Extending a lower bound as orbitals are added: 5 electrons in 6 orbitals of the radical [CH]=CBC

The radical C₃H₆B (SMILES [CH]=CBC, with its heavy atoms numbered from the left). Bond lengths in Å: C1–C2 1.30; C1–H5 1.07. We keep 5 electrons in 6 delocalized ROHF/cc-pVDZ orbitals of the doublet, named by their main parts, and freeze the other 24. Filled in the mean field: 1 = σ(C1–H5), 2 = π(C1–C2). Half filled: 3 = sp(C1). Empty: 4 = p(B) − π*(C1–C2), 5 = p(B) + π*(C1–C2), 6 = σ*(C1–H5).

Let a_p and b_p remove an up and a down electron from orbital p, and E_pq = a_p†a_q + b_p†b_q. Then H = Σ h_pq E_pq + ½ Σ (pq|rs) (E_pq E_rs − δ_qr E_ps) is defined by these rounded integrals, with h_pq = h_qp and (pq|rs) = (qp|rs) = (rs|pq). Any others are set to zero. That can drop small repulsion integrals, apart from their mean field, which we add to h. With that and the rounding, this H is only a model of the active space. Energies are in millihartree.
h11 = −2581, h22 = −1889, h33 = −2059, h44 = −1285, h55 = −1292, h66 = −1618, h13 = −26, h16 = −239, h24 = 313, h25 = −125, h36 = 17, h45 = 463
(11|11) = 708, (11|22) = 348, (11|33) = 472, (11|44) = 280, (11|55) = 306, (11|66) = 649, (22|22) = 438, (22|33) = 384, (22|44) = 323, (22|55) = 399, (22|66) = 348, (33|33) = 568, (33|44) = 310, (33|55) = 341, (33|66) = 459, (44|44) = 372, (44|55) = 354, (44|66) = 277, (55|55) = 416, (55|66) = 305, (66|66) = 654
(12|12) = 17, (13|13) = 49, (14|14) = 18, (15|15) = 18, (16|16) = 147, (23|23) = 14, (24|24) = 66, (25|25) = 89, (26|26) = 10, (34|34) = 13, (35|35) = 13, (36|36) = 34, (45|45) = 110, (46|46) = 11, (56|56) = 10
(11|13) = −24, (11|16) = 25, (11|24) = −107, (11|25) = 67, (11|36) = 31, (11|45) = −124, (22|13) = 5, (22|16) = 68, (22|24) = −31, (22|25) = −39, (22|36) = −26, (22|45) = −88, (33|13) = 46, (33|16) = 95, (33|24) = −91, (33|25) = 51, (33|36) = −11, (33|45) = −112, (44|13) = 10, (44|16) = 53, (44|24) = 7, (44|25) = 12, (44|36) = −16, (44|45) = 24, (55|13) = 8, (55|16) = 59, (55|24) = 5, (55|25) = −49, (55|36) = −21, (55|45) = −36, (66|13) = −31, (66|16) = 3, (66|24) = −101, (66|25) = 60, (66|36) = 23, (66|45) = −119
(12|14) = −17, (12|15) = 16, (12|23) = 5, (12|26) = 11, (12|34) = −5, (12|35) = 6, (12|46) = −12, (12|56) = 11, (13|16) = 28, (13|24) = −5, (13|25) = 8, (13|36) = 12, (13|45) = −5, (14|15) = −18, (14|23) = −5, (14|26) = −11, (14|34) = 6, (14|35) = −7, (14|46) = 12, (14|56) = −12, (15|23) = 5, (15|26) = 10, (15|34) = −7, (15|35) = 7, (15|46) = −12, (15|56) = 12, (16|24) = −31, (16|25) = 21, (16|36) = −33, (16|45) = −35, (23|34) = −12, (23|35) = 11, (23|46) = −2, (23|56) = 2, (24|25) = −50, (24|45) = 60, (25|36) = 6, (26|34) = −2, (26|35) = 2, (26|46) = −10, (26|56) = 10, (34|35) = −12, (34|46) = 3, (34|56) = −3, (35|46) = −3, (35|56) = 3, (36|45) = 2, (46|56) = −10

We have numbered the empty orbitals roughly in order of falling occupation, from a preliminary diagonalization of the whole active space. We begin with orbitals 1 to 5, dropping every term of H that has another, and then bring back orbital 6. H, E₀, the operators and the sums over orbitals always refer to the orbitals kept so far.

E₀ is the lowest energy of this finite-basis H for 5 electrons with total spin 1/2. ⟨H⟩ is linear in the moments γ_pq = ⟨E_pq⟩ and Γ(pq|rs) = ⟨E_pq E_rs⟩ − δ_qr γ_ps, the spin-free one- and two-electron reduced density matrices (RDMs). As H is real, we can take the state to be real, with γ_pq = γ_qp and Γ(pq|rs) = Γ(rs|pq) = Γ(qp|sr). Minimizing ⟨H⟩ over all values of the moments that meet a chosen set of necessary conditions is a semidefinite program, and gives a lower bound (the variational 2-RDM method, or bootstrap).

Our operators are the excitations E_pq, the triplet excitations M_pq = √6 b_p†a_q, the singlet pairs S_pq = b_q a_p + b_p a_q, the triplet pairs T_pq = √6 a_q a_p, the hole pairs S† and T†, and c_p = √2 a_p and c†. The square roots only clear fractions. Averaging a state over all directions of its spin leaves γ and Γ unchanged, so we always do so, for trial states too. Then γ and Γ determine the averages of our operators' products. Normal ordering gives
⟨E_pq†E_rs⟩ = δ_pr γ_qs + Γ(qp|rs)
⟨M_pq†M_rs⟩ = 3δ_pr γ_qs − Γ(qp|rs) − 2Γ(qs|rp)
⟨S_pq†S_rs⟩ = Γ(pr|qs) + Γ(ps|qr)

The N-representability conditions that we impose are:
- Sum rules, two for the number of electrons and one for the total spin: Σ γ_pp = 5, Σ_r Γ(pq|rr) = 4γ_pq and Σ Γ(pq|qp) = −4.
- Box bounds: 0 ≤ γ_pp ≤ 2, 0 ≤ Γ(pp|qq) ≤ 4, and any other γ is within ±1 and Γ within ±2.
- ⟨A†A⟩ ≥ 0 for each single operator A above.
- The square O†O has ⟨O†O⟩ ≥ 0 for every real combination O of the operators in a chosen basis, so that their moment matrix ⟨A†B⟩ is positive semidefinite. It has a block for each type of operator, and the constant 1 counts as type E. Complete blocks give the P (S, T), Q (S†, T†) and G (E, M) conditions.

This H is small enough to diagonalize, so we do that first. To make a trial state, we take the main kets of the exact lowest state, and optimize and round their amplitudes. This trial state, which we don't normalize, gives an upper bound. In its kets, pq creates the singlet pair a_p†b_q† + a_q†b_p†, pp creates a_p†b_p†, and a lone p creates a_p†.
ψ = 200|11 22 3⟩ − 22|11 44 3⟩ − 20|11 55 3⟩ + 17|11 45 3⟩ + 13|11 23 4⟩ − 9|11 23 5⟩ + 4|11 24 3⟩ − 3|11 25 3⟩ + 2|12 33 4⟩ − 2|12 33 5⟩ − 2|22 44 3⟩ + 2|22 45 3⟩ − 2|22 55 3⟩ − |22 45 1⟩
Its energy is U ≈ −6873.320, and its correlation energy, counted from its first ket, is 27. The orbitals hold 2.00, 1.92, 1.00, 0.04 and 0.04 electrons. By the gap we mean U minus the lower bound, and by a gain or loss a rise or fall of the lower bound. We also solve with complete blocks beforehand, and use that bound and E₀ to judge our progress and decide when to stop.

We start with these operators in the basis:
Complete blocks: S†
The bound is then −9348.

At each step we look for single operators or small groups that would rule out the current minimizer, and shortlist them, mainly by cheap estimates that use ψ. We try each candidate by solving again, and keep the one that raises the bound most per operator. Those that we show or work through are picked afterwards: the winner, and a sample that favours large gains and violations. Choices are made before rounding, and ties or very near ties are broken arbitrarily. Gains, losses and computed bounds follow from the rounded gaps, so a very small gain or loss shows as zero. Moments, matrix entries, weights and other diagnostics are each rounded from unrounded values, so they can disagree in the last digits, or show as zero when small. Numbers are computed in floating point unless they are called proved. Proved bounds are rounded outwards, and the windows between them come from the printed numbers, as do percentages. By the minimizer we mean the optimal moments, taken near their analytic centre if they aren't unique.

In tables, O combines the new operators, and perhaps some already in the basis, so that its square has a negative average at the minimizer.

Steps 1 to 19, showing only what we keep:
step | gap | add | O | ⟨O†O⟩ | in ψ | gain
1 | 2475 | E24, E25, E54, E55 | E55 + 0.9 E54 + 0.8 E24 − 0.7 E25 | −15 | 0.1 | 1306
2 | 1169 | E44 | E44 + E54 | −4.0 | 0.09 | 443
3 | 726 | E45 | E45 + 0.9 E44 + 0.8 E54 | −4.1 | 0.05 | 257
4 | 469 | E42 | E44 + 0.8 E42 + 0.4 E24 | −1.4 | 1.1 | 118
5 | 351 | E11 | E45 − 0.8 E11 + 0.8 E44 + 0.7 E54 | −4.6 | 2.7 | 107
6 | 244.3 | E22 | E25 − 0.9 E22 − 0.9 E45 | −3.9 | 3.1 | 82.7
7 | 161.6 | E13 | E13 + 0.7 E25 + 0.7 E45 | −5.6 | 0.05 | 67.3
8 | 94.3 | E52 | E13 + 0.7 E52 | −2.0 | 0.93 | 34.9
9 | 59.4 | 1 | E45 + 0.6 E11 − 1 | −0.48 | 0.077 | 20.9
10 | 38.5 | E34, E35 | E34 − E35 | −2.0 | 0.09 | 14.8
11 | 23.70 | E21 | E21 + E35 | −3.9 | 0.10 | 3.91
12 | 19.79 | E32 | E34 − 0.9 E35 − 0.4 E32 | −0.16 | 0.11 | 1.58
13 | 18.21 | E15 | E15 + E35 | −0.29 | 0.022 | 1.76
14 | 16.45 | E14 | E14 + E34 | −0.20 | 0.028 | 0.95
15 | 15.50 | E43 | E34 + 0.2 E43 | −0.041 | 0.065 | 1.02
16 | 14.48 | E53 | E35 − 0.9 E14 + 0.4 E53 | −0.15 | 0.18 | 1.30
17 | 13.18 | E23 | E23 + 0.9 E35 − 0.2 E43 + 0.2 E53 | −0.060 | 0.064 | 0.61
18 | 12.57 | E12 | E12 + 0.8 E35 − 0.4 E23 | −0.021 | 0.017 | 0.62
19 | 11.95 | S22, S55 | S55 + 0.2 S22 | −0.081 | 0.039 | 1.28

Step 20. The gap is 10.67. We try 22 candidates, and show 6.
Gains from some candidates: E41 and E51 → 0.38; M44, M45 and M54 → 0.36; S25 → 0.22; S33 → 0.14; S45 → 0.37; T24 and T25 → 0.60.
A larger group can help where its members can't. So when progress is slow, we may also add many of a block's operators at once, and repeatedly drop those that the certificate needs least. Of the groups along the way that are small enough for one step (never over 14) and keep over 15% of the gain that the pruning starts with, we take the one that gains most per operator. Blocks that are hardly violated or lack fewer than four operators are left out. A dash means that the operators added gain too little to be worth pruning, or that pruning left no such group.
block | lowest eigenvalue if complete | missing operators | gain from all | group left by pruning | its gain | per operator
E | −0.0063 | 4 | 0.56 | – | – | –
M | −0.28 | 25 | 4.80 | M13, M24, M25, M33, M42, M45, M52, M55 | 2.43 | 0.30
S | −0.18 | 13 | 5.27 | S44, S45 | 2.62 | 1.31
T | −0.16 | 10 | 0.75 | – | – | –
T† | −0.020 | 10 | 0.74 | – | – | –
We keep S44 and S45.

With 26 operators added, the gap is 8.05. We stop here to keep the program small. We try removing each operator in turn, but drop none.

The sum-of-squares certificate for the conditions that we chose, rounded to rational numbers and verified in exact arithmetic, proves E₀ ≥ −6881.38.

With the trial state, we have proved −6881.38 ≤ E₀ ≤ −6873.32, a window of 8.06, or 30% of ψ's correlation energy. Our earlier diagonalization gave E₀ ≈ −6873.48, so the lower bound is off by 7.90 and the upper by 0.16.

Now bring back orbital 6, σ*(C1–H5). That can lower E₀, so the last lower bound need not hold.

As before, we first diagonalize H, solve with complete blocks, and make a trial state:
ψ = 200|11 22 3⟩ − 21|11 44 3⟩ − 20|11 55 3⟩ + 17|11 45 3⟩ − 16|22 66 3⟩ + 13|11 23 4⟩ − 9|11 23 5⟩ − 5|22 66 1⟩ + 4|22 33 6⟩ + 3|11 24 3⟩ − 3|11 25 3⟩ − 3|12 46 3⟩ + 3|12 56 3⟩ + 3|22 36 1⟩ − 2|12 33 5⟩ − 2|22 44 3⟩ + 2|22 45 3⟩ − 2|22 55 3⟩ + 2|44 66 3⟩ + 2|55 66 3⟩ + |16 24 3⟩ − |45 66 3⟩
Its energy is U ≈ −6888.582, and its correlation energy, counted from its first ket, is 43. The orbitals hold 1.98, 1.92, 1.00, 0.04, 0.04 and 0.02 electrons.

With the basis that we have, the bound is −10957.

The dual solution is a certificate: it writes ⟨H⟩ as the bound plus nonnegative terms, such as weighted squares. A term's slack is its value in ψ, so the slacks add up to the gap and show where the bound, or ψ, falls short. In a tight certificate, an operator's square can therefore have a large weight only if the operator nearly annihilates ψ. A certificate's split into squares isn't unique, so squares that we quote in different places can come from different splits.

No operator in the basis acts on the new orbital yet. So for as long as box bounds account for over 30% of the gap, we try whole classes of operators that do, and keep the class that gains most per operator if it closes at least a fifth of the gap. The gap is 4068.
Slack in each block or other part of the certificate, leaving out any that rounds to zero: box bounds 4010, single operators 9, E 13, S† 36.
Terms with most slack, taking at most one from each block: 147(2 + Γ(16|16)) has 271; 113(2 − Γ(16|66)) has 225; 75(2 + Γ(11|36)) has 151.
The off-diagonal moments that lower the minimizer's energy most, relative to ψ, are γ16 = 1 (−0.01 in ψ; coefficient −478 in ⟨H⟩, counting every term with this moment), Γ(16|33) = −2 (−0.01 in ψ; coefficient 190 in ⟨H⟩) and Γ(16|16) = −2 (−0.16 in ψ; coefficient 147 in ⟨H⟩).
add | gain
E16, E26, E36, E46, E56 | 2410
E16, E26, E36, E46, E56, E61, E62, E63, E64, E65, E66 | 4019
E61, E62, E63, E64, E65 | 2125
M16, M26, M36, M46, M56 | 265
M16, M26, M36, M46, M56, M61, M62, M63, M64, M65, M66 | 1289
M61, M62, M63, M64, M65 | 75
S16, S26, S36, S46, S56, S66 | 1031
S16†, S26†, S36†, S46†, S56†, S66† | 2919
T16, T26, T36, T46, T56 | 173
T16†, T26†, T36†, T46†, T56† | 24
We keep S16†, S26†, S36†, S46†, S56† and S66†.

The gap is 1149.
Terms with most slack: the square of S36† − 0.94 S16† + 0.88 S11† + 0.86 S66† + … with weight 32 has 109; 52(2 − Γ(13|36)) has 105; 48(2 + Γ(11|36)) has 96.
Off the diagonal, the energy is lowered most by γ16 = 1 (−0.01 in ψ; coefficient −478 in ⟨H⟩), Γ(16|33) = −1.42 (−0.01 in ψ; coefficient 190 in ⟨H⟩) and Γ(16|54) = 2 (0.00 in ψ; coefficient −70 in ⟨H⟩).
add | gain
E16, E26, E36, E46, E56 | 992
E16, E26, E36, E46, E56, E61, E62, E63, E64, E65, E66 | 1124
E61, E62, E63, E64, E65 | 896
M16, M26, M36, M46, M56 | 15
M16, M26, M36, M46, M56, M61, M62, M63, M64, M65, M66 | 214
M61, M62, M63, M64, M65 | 6
S16, S26, S36, S46, S56, S66 | 213
T16, T26, T36, T46, T56 | 10
T16†, T26†, T36†, T46†, T56† | 0
We keep E16, E26, E36, E46 and E56.

If a square averages to −v at the minimizer, forcing it up to zero should raise the bound by about kv²/2, where k is its stiffness. A new operator often gains more than that, since it allows other squares too. One extra solve gives the stiffness of every square: 1/k = gᵀ(∇²Φ)⁻¹g, where g is the gradient of that average with respect to the independent moments, and Φ = −μ Σ log det is the interior-point solver's barrier, summed over the blocks and scalar inequalities, at the central path's point with μ = gap/200.

Step 1. The gap is 156.7. We try 23 candidates, and show 9.
Slack by part: box bounds 1, single operators 5, E 37, S† 114.
(a) The minimizer has Γ(33|45) = −0.90 (−0.04 in ψ; coefficient −224 in ⟨H⟩), γ33 = 0.79, γ44 = 0.34, γ55 = 0.05, Γ(33|33) = 0, Γ(45|45) = 0.02 and Γ(45|54) = 0.01. For O = E33 + E45 + 0.7 E54,
⟨O†O⟩ = [γ33 + Γ(33|33)] + [γ55 + Γ(45|54)] + 0.49[γ44 + Γ(45|54)] + 3.4Γ(33|45) + 1.4Γ(45|45) = 0.79 + 0.06 + 0.17 − 3.06 + 0.03 = −2.01, against 1.0 in ψ.
Adding E33 would give the enlarged matrix the lowest eigenvalue −1.2, whose eigenvector's square has stiffness 12, which suggests a gain of 8.6. It gains 72.7.
(b) The minimizer has Γ(36|36) = −0.71 (0.00 in ψ; coefficient 34 in ⟨H⟩), Γ(16|66) = 0.49 (0.00 in ψ; coefficient 6 in ⟨H⟩), Γ(11|66) = 0.04, Γ(13|63) = −0.03, Γ(16|61) = 0.04 and Γ(66|66) = 0. For O = S66 + 0.8 S33 − 0.5 S16,
⟨O†O⟩ = 2Γ(66|66) + 1.28Γ(33|33) + 0.25[Γ(11|66) + Γ(16|61)] + 3.2Γ(36|36) − 2Γ(16|66) − 1.6Γ(13|63) = 0.00 + 0.00 + 0.02 − 2.27 − 0.98 + 0.05 = −3.18, against 0.03 in ψ.
Adding S16, S33 and S66 would give eigenvalue −2.0 and stiffness 40, so we expect 80. They gain 62.4, and separately they gain 2.3, 0.3 and 3.7.
(c) The minimizer has Γ(56|56) = −0.29 (0.00 in ψ; coefficient 10 in ⟨H⟩), γ66 = 0.04 and Γ(56|65) = −0.02. For O = E56 + E65,
⟨O†O⟩ = [γ66 + Γ(56|65)] + [γ55 + Γ(56|65)] + 2Γ(56|56) = 0.02 + 0.03 − 0.58 = −0.53, against 0.058 in ψ.
Adding E65 would give eigenvalue −0.43 and stiffness 27, so we expect 2.5. It gains 2.9.
Gains from other candidates: E62 → 1.8; E64 → 3.0; E66 → 72.7; M16, M36 and M66 → 51.3; S16, S36 and S66 → 81.7; S24 → 5.3.
We keep E33, which counts the electrons in sp(C1). The new certificate has E33 in the square of E33 + 0.92 E55 + 0.49 E16 − 3.84 + …, with weight 135, and its cross terms with E33 supply 131 of the coefficient 190 of Γ(16|33) in ⟨H⟩.

Step 2. The gap is 84.0. We try 23 candidates, and show 8.
Terms with most slack: the square of S11† − 0.55 S13† + 0.47 S66† + 0.43 S33† + … with weight 53 has 38.
Off the diagonal, the energy is lowered most by Γ(11|24) = 0.05 (−0.06 in ψ; coefficient −214 in ⟨H⟩), Γ(16|16) = −0.30 (−0.16 in ψ; coefficient 147 in ⟨H⟩) and Γ(46|56) = 0.84 (0.00 in ψ; coefficient −20 in ⟨H⟩).
add | lowest eigenvector of the enlarged matrix | eigenvalue −v | eigenvector's square in ψ | k | kv²/2 | gain
E63 | 0.8 E16 − 0.4 E36 − 0.3 E13 − 0.3 E63 + … | −0.11 | 0.094 | 520 | 3.1 | 9.8
E64 | 0.7 E64 + 0.5 E46 − 0.5 E56 − 0.2 E15 + … | −1.3 | 0.03 | 14 | 12 | 11.9
E65 | 0.7 E65 + 0.5 E56 − 0.5 E46 + 0.2 E15 + … | −1.3 | 0.03 | 13 | 11 | 12.9
M46, M56, M64 | 0.7 M64 − 0.5 M46 + 0.5 M56 | −3.5 | 0.09 | 1.5 | 9.2 | 7.8
M46, M64 | 0.7 M46 − 0.7 M64 | −2.5 | 0.09 | 0.84 | 2.6 | 2.6
S13 | 0.6 S45 − 0.5 S44 − 0.5 S55 − 0.3 S13 + … | −0.14 | 0.11 | 190 | 1.9 | 3.6
S66 | 0.7 S66 + 0.4 S44 + 0.4 S55 − 0.4 S45 + … | −3.0 | 0.07 | 4.3 | 19 | 13.9
T15, T46 | 0.7 T15 − 0.7 T46 | −0.29 | 0.056 | 29 | 1.2 | 0.8
We keep S66, which takes a singlet pair from σ*(C1–H5). Since S66 takes an electron from the nearly empty σ*(C1–H5), it nearly annihilates ψ, and its square averages to only 0.028 there. The new certificate has S66 in the square of S45 − 0.6 S44 − 0.55 S55 − 0.13 S66 + …, with weight 22, and its cross terms with S66 supply −12 of the coefficient −20 of Γ(46|56) in ⟨H⟩.

Step 3. The gap is 70.1. We try 21 candidates, and show 11.
Slack by part: single operators 3, E 20, S† 47.
(a) The minimizer has Γ(36|36) = −0.50 (0.00 in ψ; coefficient 34 in ⟨H⟩), γ33 = 0.93, γ66 = 0.04 and Γ(36|63) = −0.01. For O = E36 + 0.4 E63,
⟨O†O⟩ = [γ66 + Γ(36|63)] + 0.16[γ33 + Γ(36|63)] + 0.8Γ(36|36) = 0.03 + 0.15 − 0.40 = −0.22, against 0.17 in ψ.
Adding E63 would give eigenvalue −0.30 and stiffness 150, so we expect 6.8. It gains 16.0.
(b) The minimizer has Γ(14|56) = 0.32 (0.00 in ψ; coefficient −24 in ⟨H⟩) and Γ(15|56) = −0.28 (0.00 in ψ; coefficient 24 in ⟨H⟩). For A = M16, B = M45 and C = M55,
⟨A†A⟩ = 3γ66 − 2Γ(11|66) − Γ(16|61) = 0.11
⟨A†B⟩ = −2Γ(14|56) − Γ(16|54) = −0.63, ⟨B†B⟩ = 3γ55 − 2Γ(44|55) − Γ(45|54) = 0.06
⟨A†C⟩ = −2Γ(15|56) − Γ(16|55) = 0.56, ⟨B†C⟩ = −3Γ(45|55) = 0.07, ⟨C†C⟩ = 3γ55 − 3Γ(55|55) = 0.03
So O = A + 0.8B − 0.7C has ⟨O†O⟩ = −1.7, against 0.06 in ψ.
Adding M16, M45 and M55 would give eigenvalue −0.80 and stiffness 21, so we expect 6.7. They gain 4.9.
Gains from other candidates: E31 → 2.3; E51 → 4.1; E61 → 13.4; E65 → 4.7; M16, M45 and M54 → 1.1; S11 → 2.0; S16 → 1.9; S33 → 8.4; T15, T46 and T56 → 3.4.
We keep E63, which moves an electron from sp(C1) to σ*(C1–H5). The new certificate has E63 in the square of E16 − 0.54 E36 − 0.19 E63 − 0.97 + …, with weight 123, and its cross terms with E63 supply 25 of the coefficient 34 of Γ(36|36) in ⟨H⟩.

Step 4. The gap is 54.1. We try 21 candidates, and show 9.
(a) The minimizer has Γ(14|56) = 0.32 (0.00 in ψ; coefficient −24 in ⟨H⟩) and Γ(15|56) = −0.31 (0.00 in ψ; coefficient 24 in ⟨H⟩). For A = S15, B = S46 and C = S56,
⟨A†A⟩ = Γ(11|55) + Γ(15|51) = 0.06
⟨A†B⟩ = Γ(14|56) + Γ(16|54) = 0.32, ⟨B†B⟩ = Γ(44|66) + Γ(46|64) = 0.00
⟨A†C⟩ = Γ(15|56) + Γ(16|55) = −0.31, ⟨B†C⟩ = Γ(45|66) + Γ(46|65) = −0.01, ⟨C†C⟩ = Γ(55|66) + Γ(56|65) = 0
So O = A − 0.8B + 0.7C has ⟨O†O⟩ = −0.87, against 0.040 in ψ.
Adding S15, S46 and S56 would give eigenvalue −0.41 and stiffness 110, so we expect 9.2. They gain 5.2, though none of them helps alone.
(b) The minimizer has Γ(16|16) = −0.321 (−0.16 in ψ; coefficient 147 in ⟨H⟩), Γ(16|22) = −0.19 (−0.03 in ψ; coefficient 136 in ⟨H⟩), γ11 = 1.94, γ22 = 1.88, γ66 = 0.034, Γ(16|61) = 0 and Γ(22|22) = 1.85. For O = E16 + 0.2 E61 + 0.06 E22,
⟨O†O⟩ = [γ66 + Γ(16|61)] + 0.04[γ11 + Γ(16|61)] + 0.0036[γ22 + Γ(22|22)] + 0.4Γ(16|16) + 0.144Γ(16|22) = 0.034 + 0.078 + 0.013 − 0.128 − 0.027 = −0.030, against 0.042 in ψ.
Adding E61 would give eigenvalue −0.058 and stiffness 4100, so we expect 6.9. It gains 10.6.
(c) The minimizer has Γ(26|56) = −0.22 (0.00 in ψ; coefficient 20 in ⟨H⟩), Γ(22|55) = 0.01, Γ(25|52) = 0.01 and Γ(66|66) = 0.02. For O = S25 + S66,
⟨O†O⟩ = [Γ(22|55) + Γ(25|52)] + 2Γ(66|66) + 4Γ(26|56) = 0.02 + 0.04 − 0.88 = −0.82, against 0.029 in ψ.
Adding S25 would give eigenvalue −0.41 and stiffness 14, so we expect 1.2. It gains 1.8.
Gains from other candidates: E51 → 4.9; E65 → 5.4; M16, M45 and M55 → 4.9; S11 → 2.8; S33 → 0.6; T15 and T56 → 1.8.
We keep E61, which moves an electron from σ(C1–H5) to σ*(C1–H5). To see why E16 and E61 go together, note that E16|22 66 3⟩ = E61|11 22 3⟩. These kets have amplitudes −16 and 200 in ψ, so they cancel in E16 + 0.08 E61. Its square averages to 0.0030 in ψ, against 0.015 for E16 alone. The new certificate has E61 in the square of E16 + 0.29 E33 + 0.12 E61 − 0.65 + …, with weight 259, and its cross terms with E61 supply 63 of the coefficient 147 of Γ(16|16) in ⟨H⟩.

Step 5. The gap is 43.5. We try 20 candidates, and show 7.
Slack by part: single operators 2.1, E 17.1, S 0.6, S† 23.7.
Off the diagonal, the energy is lowered most by Γ(16|22) = −0.18 (−0.03 in ψ; coefficient 136 in ⟨H⟩), Γ(16|33) = −0.09 (−0.01 in ψ; coefficient 190 in ⟨H⟩), Γ(11|24) = 0.00 (−0.06 in ψ; coefficient −214 in ⟨H⟩) and Γ(16|16) = −0.22 (−0.16 in ψ; coefficient 147 in ⟨H⟩).
add | eigenvector | −v | in ψ | k | kv²/2 | gain
E31 | 0.9 E36 + 0.3 E25 + 0.3 E31 + 0.2 E33 + … | −0.072 | 0.065 | 580 | 1.5 | 2.8
E51 | 0.7 E56 − 0.6 E46 + 0.2 E26 + 0.2 E51 + … | −0.12 | 0.12 | 360 | 2.6 | 5.0
E65 | 0.7 E65 + 0.4 E15 + 0.4 E26 − 0.4 E14 + … | −0.40 | 0.024 | 82 | 6.6 | 5.8
M16, M45, M55 | 0.7 M16 − 0.5 M55 + 0.5 M45 | −0.78 | 0.027 | 33 | 10 | 5.4
S11 | 0.9 S66 + 0.2 S55 − 0.2 S45 + 0.1 S11 + … | −0.052 | 0.023 | 960 | 1.3 | 1.1
S25 | 0.7 S66 + 0.7 S25 − 0.05 S55 + … | −0.45 | 0.018 | 13 | 1.3 | 1.7
S33 | 0.7 S33 + 0.5 S66 + 0.3 S55 + 0.3 S44 + … | −0.17 | 0.016 | 42 | 0.6 | 0.9
We keep E65, which moves an electron from p(B) + π*(C1–C2) to σ*(C1–H5). Since E65 takes an electron from the nearly empty p(B) + π*(C1–C2), it nearly annihilates ψ, and its square averages to only 0.038 there. The new certificate has E65 in the square of E65 + 0.94 E15 − 0.92 E14 − 0.71 E46 + …, with weight 8.2, and its cross terms with E65 supply 15 of the coefficient 24 of Γ(15|56) in ⟨H⟩.

Step 6. The gap is 37.7. We try 18 candidates, and show 7.
add | eigenvector | −v | in ψ | k | kv²/2 | gain
E31 | 0.9 E36 + 0.2 E25 + 0.2 E31 + 0.2 E33 + … | −0.054 | 0.052 | 680 | 1.0 | 2.2
E64 | 0.7 E64 − 0.4 E15 − 0.4 E26 + 0.4 E14 + … | −0.42 | 0.023 | 150 | 13 | 10.4
M16, M44 | 0.7 M16 − 0.7 M44 | −0.47 | 0.052 | 18 | 2.0 | 2.1
M16, M44, M54 | 0.7 M16 − 0.5 M44 + 0.5 M54 | −0.73 | 0.032 | 47 | 13 | 7.1
M16, M54 | 0.8 M16 + 0.7 M54 | −0.45 | 0.061 | 22 | 2.2 | 1.9
S24 | 0.7 S66 − 0.7 S24 − 0.1 S45 − 0.05 S55 + … | −0.47 | 0.021 | 35 | 3.9 | 4.5
T14, T46, T56 | 0.7 T14 − 0.5 T56 + 0.5 T46 | −0.29 | 0.055 | 100 | 4.2 | 4.8
We keep E64, which moves an electron from p(B) − π*(C1–C2) to σ*(C1–H5). The operator E64 + 1.1 E65 takes an electron from the combination of orbitals φ4 + 1.1φ5 (where φ_p is orbital p), which holds only 0.001 electrons. So its square averages to only 0.0022 in ψ, against 0.044 for E64 alone. The new certificate has E64 in the square of E64 + 0.72 E65 − 0.57 E15 + 0.55 E14 + …, with weight 17, and its cross terms with E64 supply −20 of the coefficient −24 of Γ(15|46) in ⟨H⟩.

Steps 7 to 13, showing only what we keep:
step | gap | add | O | ⟨O†O⟩ | in ψ | gain
7 | 27.33 | E62 | E15 − 0.9 E14 − 0.4 E64 + 0.2 E62 | −0.059 | 0.072 | 2.00
8 | 25.33 | S33 | S33 + S66 | −0.43 | 0.030 | 1.40
9 | 23.93 | E31 | E36 + 0.2 E31 | −0.048 | 0.036 | 2.33
10 | 21.60 | S11 | S66 + 0.1 S11 | −0.044 | 0.0044 | 1.28
11 | 20.32 | S13 | S33 − 0.5 S66 + 0.2 S13 | −0.033 | 0.039 | 1.42
12 | 18.90 | S24 | S24 + 0.9 S45 + 0.6 S44 | −0.087 | 0.0017 | 1.11
13 | 17.79 | E41, E51 | E26 + 0.1 E51 − 0.06 E41 | −0.013 | 0.019 | 1.48

With 25 operators added, the gap is 16.31. We stop here to keep the program small. We try removing each operator in turn, and drop S14†, S15†, S16†, S24†, S25† and S26†, which add little. The gap is then 17.10.

The sum-of-squares certificate for the conditions that we chose, rounded to rational numbers and verified in exact arithmetic, proves E₀ ≥ −6905.69. These are some of its main squares:
weight | operator | slack
242 | E16 + 0.34 E33 + 0.25 E22 − 1.01 + … | 1.3
173 | E25 − 0.55 E55 − 0.51 E22 + 1.06 + … | 0.9
150 | E44 + 0.77 E55 + 0.63 E22 − 1.73 + … | 0.4
130 | S66 + 0.1 S11 − 0.07 S13 − 0.05 S24 + … | 0.4
32 | S22† + 0.32 S13† − 0.19 S45† + 0.14 S44† + … | 0.3
The sum E22 + E44 + E55 counts the electrons in π(C1–C2), p(B) − π*(C1–C2) and p(B) + π*(C1–C2) together, and that number fluctuates much less than its parts: its variance is 0.0015 in ψ, against 0.062 for E44 alone.

With the trial state, we have proved −6905.69 ≤ E₀ ≤ −6888.58, a window of 17.11, or 40% of ψ's correlation energy. Our earlier diagonalization gave E₀ ≈ −6889.55, so the lower bound is off by 16.14 and the upper by 0.97.

Here is a summary, with the gaps that complete blocks would leave, alone and with the T1 and T2 conditions (⟨O†O + OO†⟩ ≥ 0 for every cubic O):
orbitals | operators kept | gap | with P, Q and G | with T1 and T2 too
5 | 41 | 8.05 | 1.562 | 0.188
6 | 60 | 17.10 | 7.23 | 1.387